Ising model on the square-octagon lattice, with J₁, J₂, J₄, W₁, W₂ and h

The infinite square-octagon lattice consists of the integer points (x, y) with exactly one coordinate divisible by 3, with metric R² = x² + y². Each site has a spin σ = ±1, and H = Σ J σᵢσⱼ + Σ W σᵢσⱼσₖ − Σ h σᵢ, counting each pair once, with couplings labelled by symmetry class. W₁ acts on every image of the triangle (1,0), (2,0), (0,1) (2 per site). W₂ acts on every image of the right triangle (−1,0), (1,0), (0,1) (1 per site).

class | R² | example | pairs per site
1 | 1 | (1,0) to (2,0) | 1/2
2 | 2 | (1,0) to (0,1) | 1
4 | 5 | (2,0) to (0,1) | 2

Bound the ground-state energy per site, E₀, for (J₁, J₂, J₄, W₁, W₂, h) = (−12, −1, 2, 1, 2, 6), (3, 1, 1, 1, −1, 3) and (12, 12, 3, −6, 1, 12).

With spatial averages M = ⟨σ⟩, C = ⟨σᵢσⱼ⟩ and T = ⟨σᵢσⱼσₖ⟩, the energy per site is E = (1/2)J₁C₁ + J₂C₂ + 2J₄C₄ + 2W₁T₁ + W₂T₂ − hM. An inequality that holds in every state of a small cluster can be averaged over all the cluster's symmetry images. That makes it a linear constraint on these moments in any configuration, periodic or not. Below, a, b, c, … are the values on a cluster's sites, in order, and brackets give the classes of their pairs. Each step adds a constraint that the last optimum violates, and minimizes E again. The steps were picked from a wider search, with the final certificate known.

For (−12, −1, 2, 1, 2, 6), E = −6M − 6C₁ − C₂ + 4C₄ + 2T₁ + 2T₂. Term by term, E ≥ −21 at the moments (M, C₁, C₂, C₄, T₁, T₂) = (1, 1, 1, −1, −1, −1).
On the pair a (2,0), b (0,1) [in class 4], L₁ = ⟨(1−a)(1−b)⟩ = 1 − 2M + C₄ ≥ 0. It was −2 at the last optimum; now linear programming gives E ≥ −15 at (0, 1, 1, −1, −1, −1).
On the triangle a (1,0), b (2,0), c (0,1) [ab in class 1; ac in 2; bc in 4], ⟨(b+c−a)²⟩ = 3 − 2C₁ − 2C₂ + 2C₄ ≥ 1, as the sum is odd, so L₂ = 1 − C₁ − C₂ + C₄ ≥ 0. It was −2; now E ≥ −13 at (1, 1, 1, 1, −1, −1).
On (1,0), (2,0), (0,1) [ab in 1; ac in 2; bc in 4; abc in T₁], L₃ = ⟨(1−a)(1+b)(1−c)⟩ = 1 − M − C₁ + C₂ − C₄ + T₁ ≥ 0. It was −2; now E ≥ −11 at (0, 1, −1, −1, 0, −1).
On (−1,0), (1,0), (0,1), add these lines, whose means follow the arrows:
  a + b → 2M
  ac + bc → 2C₂
  2abc → 2T₂
Over 2³ states the least sum is −2, so L₄ = 1 + M + C₂ + T₂ ≥ 0. It was −1; now E ≥ −31/3 at (1/3, 1, −1/3, −1/3, 1/3, −1).
On the square a (0,−1), b (−1,0), c (1,0), d (0,1), add:
  ab + ac + bd + cd → 4C₂
  2(abc + abd + acd + bcd) → 8T₂
Over 2⁴ states the least sum is −4, so L₅ = 1 + C₂ + 2T₂ ≥ 0. It was −4/3; now E ≥ −9 at (1, 1, 1, 1, 1, −1).
The certificate is E + 9 = 2L₁ + 4L₂ + 2L₃ + L₅, in which no term is negative. From above, a search of periodic cells suggests σ = −1 only where x ≡ 0 mod 3 (4-site cell). Per cell 0 of 2, 4 of 4 and 8 of 8 pairs are antiparallel, and the moments are (0, 1, −1, −1, 0, 0), so E₀ = −9.
Relative to the ordering energy (a uniformly random configuration’s energy minus this one’s), 9, the gap went 133%, 67%, 44%, 22%, 15%, 0, and dropping one constraint reopens it to 44% (L₁), 67% (L₂), 44% (L₃) or 15% (L₅).

For (3, 1, 1, 1, −1, 3), E = −3M + (3/2)C₁ + C₂ + 2C₄ + 2T₁ − T₂. With L₁ to L₅, E ≥ −15/2 at (0, −1, −1, −1, −1, 1).
On the sites of L₂, (a+b+c)² ≥ 1 gives L₆ = 1 + C₁ + C₂ + C₄ ≥ 0. It was −2; now E ≥ −61/10 at (3/5, −1, −1/5, 1/5, −1, 1).
On (1,0), (2,0) [in class 1], L₇ = ⟨(1−a)(1−b)⟩ = 1 − 2M + C₁ ≥ 0. It was −6/5; now E ≥ −11/2 at (1/3, −1/3, −1/3, −1/3, −1, 1).
On the sites of L₄, add:
  −(a + b) → −2M
  ac + bc → 2C₂
  −2abc → −2T₂
Over 2³ states the least sum is −2, so L₈ = 1 − M + C₂ − T₂ ≥ 0. It was −2/3, but (1/5, −3/5, 1/5, −3/5, −1, 1) still reaches −11/2.
On the sites of L₃, L₉ = ⟨(1+a)(1−b)(1−c)⟩ = 1 − M − C₁ − C₂ + C₄ + T₁ ≥ 0. It was −2/5; now E ≥ −73/14 at (1/7, −5/7, 1/7, −3/7, −1, 1).
On the sites of L₃, L₁₀ = ⟨(1+a)(1+b)(1+c)⟩ = 1 + 3M + C₁ + C₂ + C₄ + T₁ ≥ 0. It was −4/7; now E ≥ −29/6 at (1/3, −1/3, −1/3, −1/3, −1, 1/3).
On a (1,0), b (2,0), c (0,1), d (3,1), e (0,2), f (3,2), add:
  −(a + b + e + f) − 2(c + d) → −8M
  ce + df → 2C₁
  ad + ae + bc + bf → 4C₄
  2cd − 2ef → 0, in a further class 6′, with R² = 9
  abc + abd + ace + bdf → 4T₁
Over 2⁶ states the least sum is −6, so L₁₁ = 3 − 4M + C₁ + 2C₄ + 2T₁ ≥ 0. It was −4/3; now E ≥ −57/14 at (1/7, −5/7, 1/7, −3/7, −3/7, 1).
On the sites of L₅, add:
  ab + ac + bd + cd → 4C₂
  −2(abc + abd + acd + bcd) → −8T₂
Over 2⁴ states the least sum is −4, so L₁₂ = 1 + C₂ − 2T₂ ≥ 0. It was −6/7; now E ≥ −15/4 at (1/4, −1/2, −1/2, 0, −3/4, 1/4).
The certificate is E + 15/4 = (1/16)L₃ + (1/8)L₆ + (5/16)L₇ + (5/16)L₁₀ + (13/16)L₁₁ + (1/2)L₁₂. Take σ = −1 only at (0,−1), (2,0), (4,0), (0,1), (2,3), (4,3), with periods (6,0), (0,6) (16-site cell). Per cell 6 of 8, 12 of 16 and 16 of 32 pairs are antiparallel, which matches the optimum, so E₀ = −15/4.
Relative to the ordering energy, 15/4, the gap went 100%, 63%, 47%, 47%, 39%, 29%, 8.6%, 0, and dropping one constraint reopens it to 4.8% (L₇), 6.7% (L₁₀), 29% (L₁₁) or 8.6% (L₁₂). Dropping just L₃ or L₆ costs nothing. For general couplings the multipliers are (6J₂ + 6W₁ + 3W₂ + h − J₁ − 8J₄)/16 on L₃, (6J₂ + 8J₄ + 3W₂ + h − J₁ − 10W₁)/8 on L₆, (7J₁ − 2J₂ − 24J₄ + 6W₁ − W₂ + h)/16 on L₇, (3J₁ − 2J₂ − 8J₄ + 14W₁ − W₂ − 3h)/16 on L₁₀, (8J₄ + 6W₁ + h − J₁ − 2J₂ − W₂)/16 on L₁₁ and −W₂/2 on L₁₂. Varying h alone, the proof holds for 2 ≤ h ≤ 14/3.

For (12, 12, 3, −6, 1, 12), E = −12M + 6C₁ + 12C₂ + 6C₄ − 12T₁ + T₂. With L₁ to L₁₂, E ≥ −193/7 at (3/7, −1/7, −5/7, −1/7, 1, −1/7).
On (1,0), (0,1) [in class 2], L₁₃ = ⟨(1−a)(1−b)⟩ = 1 − 2M + C₂ ≥ 0. It was −4/7; now E ≥ −73/3 at (1/3, −1/3, −1/3, −1/3, 1, −1/3).
On the sites of L₃, L₁₄ = ⟨(1−a)(1−b)(1−c)⟩ = 1 − 3M + C₁ + C₂ + C₄ − T₁ ≥ 0. It was −2; now E ≥ −167/9 at (−1/3, −1, −7/9, 7/9, 1, 1/9).
On the sites of L₁₃, L₁₅ = ⟨(1+a)(1+b)⟩ = 1 + 2M + C₂ ≥ 0. It was −4/9; now E ≥ −18 at (0, 0, −1, 1, 1, 0).
On the sites of L₃, L₁₆ = ⟨(1+a)(1−b)(1+c)⟩ = 1 + M − C₁ + C₂ − C₄ − T₁ ≥ 0. It was −2; now E ≥ −49/3 at (−1/3, −1, −1/3, 1/3, 1, −1/3).
On a (1,0), b (2,0), c (0,1), d (3,1), e (0,2), f (1,3), add:
  2(b + e) − (a + c + d + f) → 0
  2(ab + ce) → 4C₁
  −(bd + ef) − 2ac → −4C₂
  ad + ae + bc + cf → 4C₄
  4be − 4df → 0, in a further class 5, with R² = 8
  −3(abd + cef) − 5(abc + ace) → −16T₁
Over 2⁶ states the least sum is −12, so L₁₇ = 3 + C₁ − C₂ + C₄ − 4T₁ ≥ 0. It was −4/3; now E ≥ −61/4 at (−1/4, −1, −1/2, 1/2, 3/4, −1/4).
The certificate is E + 61/4 = L₄ + (49/16)L₆ + (87/16)L₁₄ + (53/16)L₁₆ + (13/16)L₁₇. Take σ = +1 only at (0,−1), (3,−1), (0,1), (3,1), (−1,3), (1,3), with periods (6,0), (0,6) (16-site cell). Per cell 6 of 8, 12 of 16 and 16 of 32 pairs are antiparallel, and the moments are (−1/4, −1/2, −1/2, 0, 3/4, −1/4), so E₀ = −61/4.
Relative to the ordering energy, 61/4, the gap went 81%, 60%, 22%, 18%, 7.1%, 0, and dropping one constraint reopens it to 45% (L₁₄), 18% (L₁₆) or 7.1% (L₁₇). Dropping just L₄ or L₆ costs nothing. The simpler choice of σ = −1 only where 3x + y ≡ 0, 1, 5 mod 6 (8-site cell) has moments (0, −1, −1, 1, 0, 0), so the certificate's nonzero term is L₁₇ = 4, and it lies (13/16)·4 = 13/4 above the lower bound.

The searches whose results were kept took 0.8 s.